Ising model on the square-kagome lattice, with J₁, J₂, J₃, J₄, J₅ and J₇

The infinite square-kagome lattice has sites (−1,−1), (1,−1), (−1,1), (1,1) of type A and (3,0), (0,3) of type B, repeated with periods (6,0) and (0,6), with metric R² = x² + y². Each site has a spin σ = ±1, and H = Σ J σᵢσⱼ, counting each pair once, with couplings labelled by symmetry class.

class | R² | example | pairs per site
1 | 4 | (−1,1) to (1,1), A–A | 2/3
2 | 5 | (1,1) to (3,0), A–B | 4/3
3 | 8 | (−1,−1) to (1,1), A–A | 1/3
4 | 16 | (1,1) to (5,1), A–A | 2/3
5 | 17 | (1,1) to (−3,0), A–B | 4/3
7 | 20 | (1,−1) to (5,1), A–A | 2/3

Bound the ground-state energy per site, E₀, for (J₁, J₂, J₃, J₄, J₅, J₇) = (8, 3, 6, 5, −4, 2), (6, 3, 2, 3, 3, 2), (−6, −2, 1, 2, 5, 2), (5, 4, 1, 1, 2, −1) and (5, 2, 3, 1, 3, 5).

With spatial averages C = ⟨σᵢσⱼ⟩, the energy per site is E = (2/3)J₁C₁ + (4/3)J₂C₂ + (1/3)J₃C₃ + (2/3)J₄C₄ + (4/3)J₅C₅ + (2/3)J₇C₇. An inequality that holds in every state of a small cluster can be averaged over all the cluster's symmetry images. That makes it a linear constraint on these moments in any configuration, periodic or not. Below, a, b, c, … are the values on a cluster's sites, in order, and brackets give the classes of their pairs. Each step adds a constraint that the last optimum violates, and minimizes E again. The steps were picked from a wider search, with the final certificate known.

For (8, 3, 6, 5, −4, 2), E = (16/3)C₁ + 4C₂ + 2C₃ + (10/3)C₄ − (16/3)C₅ + (4/3)C₇. Term by term, E ≥ −64/3 at the moments (C₁, C₂, C₃, C₄, C₅, C₇) = (−1, −1, −1, −1, 1, −1).
On the triangle a (1,−1), b (−3,0), c (1,1) [ac in class 1; ab, bc in 5], ⟨(a−b+c)²⟩ = 3 + 2C₁ − 4C₅ ≥ 1, as the sum is odd, so L₁ = 1 + C₁ − 2C₅ ≥ 0. It was −2 at the last optimum; now linear programming gives E ≥ −16 at (−1, −1, −1, −1, 0, −1).
On the triangle a (3,0), b (1,1), c (5,1) [ab, ac in 2; bc in 4], (a+b+c)² ≥ 1 gives L₂ = 1 + 2C₂ + C₄ ≥ 0. It was −2; now E ≥ −12 at (−1, 0, −1, −1, 0, −1).
On (1,−1), (1,1), (5,1) [ab in 1; bc in 4; ac in 7], (a+b+c)² ≥ 1 gives L₃ = 1 + C₁ + C₄ + C₇ ≥ 0. It was −2; now E ≥ −28/3 at (−1, −1, −1, 1, 0, −1).
On (1,−1), (−1,1), (1,1) [ac, bc in 1; ab in 3], (a+b+c)² ≥ 1 gives L₄ = 1 + 2C₁ + C₃ ≥ 0. It was −2; now E ≥ −8 at (0, −1/2, −1, 0, 1/2, −1).
On (1,−1), (3,0), (5,1) [ab, bc in 2; ac in 7], (a+b+c)² ≥ 1 gives L₅ = 1 + 2C₂ + C₇ ≥ 0. It was −1, but (0, −1/4, −1, −1/2, 1/2, −1/2) still reaches −8.
On (−1,−1), (3,0), (1,1) [bc in 2; ac in 3; ab in 5], (a−b+c)² ≥ 1 gives L₆ = 1 − C₂ + C₃ − C₅ ≥ 0. It was −1/4; now E ≥ −256/33 at (−1/11, −3/11, −9/11, −5/11, 5/11, −5/11).
On a (1,−1), b (5,−1), c (3,0), d (1,1), e (5,1) [ad, be in 1; ac, bc, cd, ce in 2; ab, de in 4; ae, bd in 7], ⟨(a+b+c+d+e)²⟩ = 5 + 4C₁ + 8C₂ + 4C₄ + 4C₇ ≥ 1, so L₇ = 1 + C₁ + 2C₂ + C₄ + C₇ ≥ 0. It was −6/11; now E ≥ −112/15 at (−1/5, 0, −3/5, −1, 2/5, 1/5).
On a (−1,−1), b (1,−1), c (3,0), d (−1,1), e (1,1) [ab, ad, be, de in 1; bc, ce in 2; ae, bd in 3; ac, cd in 5], ⟨(a+b−c+d+e)²⟩ = 5 + 8C₁ − 4C₂ + 4C₃ − 4C₅ ≥ 1, so L₈ = 1 + 2C₁ − C₂ + C₃ − C₅ ≥ 0. It was −2/5; now E ≥ −7 at (0, 0, −1/2, −1, 1/2, 0).
The certificate is E + 7 = (5/3)L₁ + (5/3)L₂ + (5/6)L₆ + (4/3)L₇ + (7/6)L₈ + (1/3)(1 + C₄), in which no term is negative. From above, a search of periodic cells suggests σ = −1 only at (−1,−7), (1,−7), (−3,−6), (5,−5), (−6,−3), (0,−3), (−1,−1), (1,−1), (7,−1), (−3,0), (3,0), (−7,1), (−5,1), (1,1), (7,1), (0,3), (6,3), (−1,5), (5,5), (3,6), (−1,7), (5,7), (7,7), (1,11), with periods (12,12), (12,−12) (48-site cell). Per cell 16 of 32, 32 of 64, 12 of 16, 32 of 32, 16 of 64 and 16 of 32 pairs are antiparallel, which matches the optimum, so E₀ = −7.
Relative to the ordering energy (a uniformly random configuration’s energy minus this one’s), 7, the gap went 205%, 129%, 71%, 33%, 14%, 14%, 11%, 6.7%, 0, and dropping one constraint reopens it to 24% (L₁), 24% (L₂), 7.9% (L₆), 7.1% (L₇) or 6.7% (L₈). For general couplings the multipliers are (−J₃ − 4J₅)/6 on L₁, (4J₂ + J₃ − 4J₇)/6 on L₂, (3J₃ + 4J₇ − 4J₁ − 4J₅)/12 on L₆, 2J₇/3 on L₇, (4J₁ + J₃ + 4J₅ − 4J₇)/12 on L₈ and (4J₄ − 4J₂ − J₃)/6 on (1 + C₄). Varying J₇ alone, the proof holds for 0 ≤ J₇ ≤ 9/2.

For (6, 3, 2, 3, 3, 2), E = 4C₁ + 4C₂ + (2/3)C₃ + 2C₄ + 4C₅ + (4/3)C₇. With L₁ to L₈, E ≥ −8 at (−1, −1, 1, 1, −1, 1).
On the sites of L₁, (a+b+c)² ≥ 1 gives L₉ = 1 + C₁ + 2C₅ ≥ 0. It was −2; now E ≥ −14/3 at (0, −1/2, −1, 0, −1/2, 0).
On the sites of L₆, (a+b+c)² ≥ 1 gives L₁₀ = 1 + C₂ + C₃ + C₅ ≥ 0. It was −1; now E ≥ −68/15 at (−1/5, 0, −3/5, −1, −2/5, 1/5).
On the sites of L₈, ⟨(a+b+c+d+e)²⟩ = 5 + 8C₁ + 4C₂ + 4C₃ + 4C₅ ≥ 1, so L₁₁ = 1 + 2C₁ + C₂ + C₃ + C₅ ≥ 0. It was −2/5; now E ≥ −13/3 at (0, 0, −1/2, −1, −1/2, 0).
The certificate is E + 13/3 = (1/3)L₂ + (4/3)L₇ + (5/3)L₉ + (1/6)L₁₀ + (1/2)L₁₁ + (1/3)(1 + C₄). Take σ = −1 only at (0,−9), (−1,−7), (1,−7), (3,−6), (5,−5), (6,−3), (−1,−1), (1,−1), (7,−1), (−9,0), (9,0), (−7,1), (−5,1), (1,1), (7,1), (−6,3), (−1,5), (5,5), (−3,6), (−1,7), (5,7), (7,7), (0,9), (1,11), with periods (12,12), (12,−12) (48-site cell). Per cell 16 of 32, 32 of 64, 12 of 16, 32 of 32, 48 of 64 and 16 of 32 pairs are antiparallel, which matches the optimum, so E₀ = −13/3.
Relative to the ordering energy, 13/3, the gap went 85%, 7.7%, 4.6%, 0, and dropping one constraint reopens it to 7.7% (L₂), 14% (L₇), 54% (L₉), 2.6% (L₁₀) or 4.6% (L₁₁). As C₂ = (1/2)L₂ − (1/2)(1 + C₄), any configuration within ε of E₀ has −(3/2)ε ≤ C₂ ≤ (3/2)ε.

For (−6, −2, 1, 2, 5, 2), E = −4C₁ − (8/3)C₂ + (1/3)C₃ + (4/3)C₄ + (20/3)C₅ + (4/3)C₇. With L₁ to L₁₁, E ≥ −49/3 at (1, 1, −1, −1, −1, −1).
On (3,0), (−1,1), (1,1) [bc in 1; ac in 2; ab in 5], (a+b−c)² ≥ 1 gives L₁₂ = 1 − C₁ − C₂ + C₅ ≥ 0. It was −2; now E ≥ −23/3 at (1/2, −1/4, 0, −1/2, −3/4, −1/2).
The certificate is E + 23/3 = (4/3)L₇ + (1/3)L₉ + (1/3)L₁₀ + (17/3)L₁₂. Take σ = −1 only where 5x + 3y ≡ 2, 3, 8, 16, 21, 22 mod 24 (24-site cell). Per cell 4 of 16, 20 of 32, 4 of 8, 12 of 16, 28 of 32 and 12 of 16 pairs are antiparallel, which matches the optimum, so E₀ = −23/3.
Relative to the ordering energy, 23/3, the gap went 113%, 0, and dropping one constraint reopens it to 5.0% (L₇), 4.3% (L₉), 4.3% (L₁₀) or 113% (L₁₂). The simpler choice of σ = −1 only where x + y ≡ 0, 2, 3, 10 mod 12 (12-site cell) has moments (1, 0, 1, −1, 0, −1), so the certificate's nonzero terms are L₉ = 2 and L₁₀ = 2, and it lies (1/3)·2 + (1/3)·2 = 4/3 above the lower bound.

For (5, 4, 1, 1, 2, −1), E = (10/3)C₁ + (16/3)C₂ + (1/3)C₃ + (2/3)C₄ + (8/3)C₅ − (2/3)C₇. With L₁ to L₁₂, E ≥ −7 at (−1/3, −1, 1, 1, −1/3, 1).
On (1,−1), (3,0), (1,1) [ac in 1; ab, bc in 2], (a+b+c)² ≥ 1 gives L₁₃ = 1 + C₁ + 2C₂ ≥ 0. It was −4/3; now E ≥ −14/3 at (0, −1/2, 0, 0, −1/2, 1).
The certificate is E + 14/3 = (2/3)L₂ + (7/6)L₉ + (1/6)L₁₀ + (1/6)L₁₁ + (11/6)L₁₃ + (2/3)(1 − C₇). Take σ = −1 only where x + y ≡ 0, 2, 4, 6 mod 12 (12-site cell). Per cell 4 of 8, 12 of 16, 2 of 4, 4 of 8, 12 of 16 and 0 of 8 pairs are antiparallel, which matches the optimum, so E₀ = −14/3.
Relative to the ordering energy, 14/3, the gap went 50%, 0, and dropping one constraint reopens it to 21% (L₂), 31% (L₉), 7.1% (L₁₀), 2.4% (L₁₁) or 50% (L₁₃). For general couplings the multipliers are 2J₄/3 on L₂, (4J₅ − J₃)/6 on L₉, (2J₂ + J₃ + 2J₅ − 2J₁ − 2J₄)/6 on L₁₀, (2J₁ − 2J₂ + J₃ + 2J₄ − 2J₅)/6 on L₁₁, (4J₂ − J₃ − 4J₄)/6 on L₁₃ and −2J₇/3 on (1 − C₇). Varying J₄ alone, the proof holds for 1/2 ≤ J₄ ≤ 3/2. Below 1/2 the structure is beaten by σ = +1 on type A and σ = −1 on type B, with moments (1, −1, 1, 1, −1, 1). Above 3/2 it is beaten by σ = +1 only where x + y ≡ 1, 2 mod 3 (6-site cell), with moments (−1, 0, 1, −1, 0, 1).

For (5, 2, 3, 1, 3, 5), E = (10/3)C₁ + (8/3)C₂ + C₃ + (2/3)C₄ + 4C₅ + (10/3)C₇. With L₁ to L₁₃, E ≥ −35/6 at (0, 0, −1/2, 0, −1/2, −1).
The certificate is E + 35/6 = (1/6)L₅ + (2/3)L₇ + (3/2)L₉ + (5/12)L₁₀ + (7/12)L₁₁ + (5/2)(1 + C₇). Take σ = −1 only at (0,−9), (1,−7), (−1,−1), (1,−1), (5,−1), (−9,0), (9,0), (−7,1), (−1,1), (−7,5), (−1,5), (0,9), with periods (6,6), (12,−12) (24-site cell). Per cell 8 of 16, 16 of 32, 6 of 8, 8 of 16, 24 of 32 and 16 of 16 pairs are antiparallel, which matches the optimum, so E₀ = −35/6.
Relative to the ordering energy, 35/6, dropping one constraint reopens the gap to 2.9% (L₅), 31% (L₉), 4.8% (L₁₀) or 4.0% (L₁₁). Dropping just L₇ costs nothing. As C₃ = −1/2 − (1/2)L₅ − (1/2)L₉ + (3/4)L₁₀ + (1/4)L₁₁ + (1/2)(1 + C₇), any configuration within ε of E₀ has −1/2 − 3ε ≤ C₃ ≤ −1/2 + (9/5)ε.

The searches whose results were kept took 0.05 s, with candidate clusters and inequalities already listed.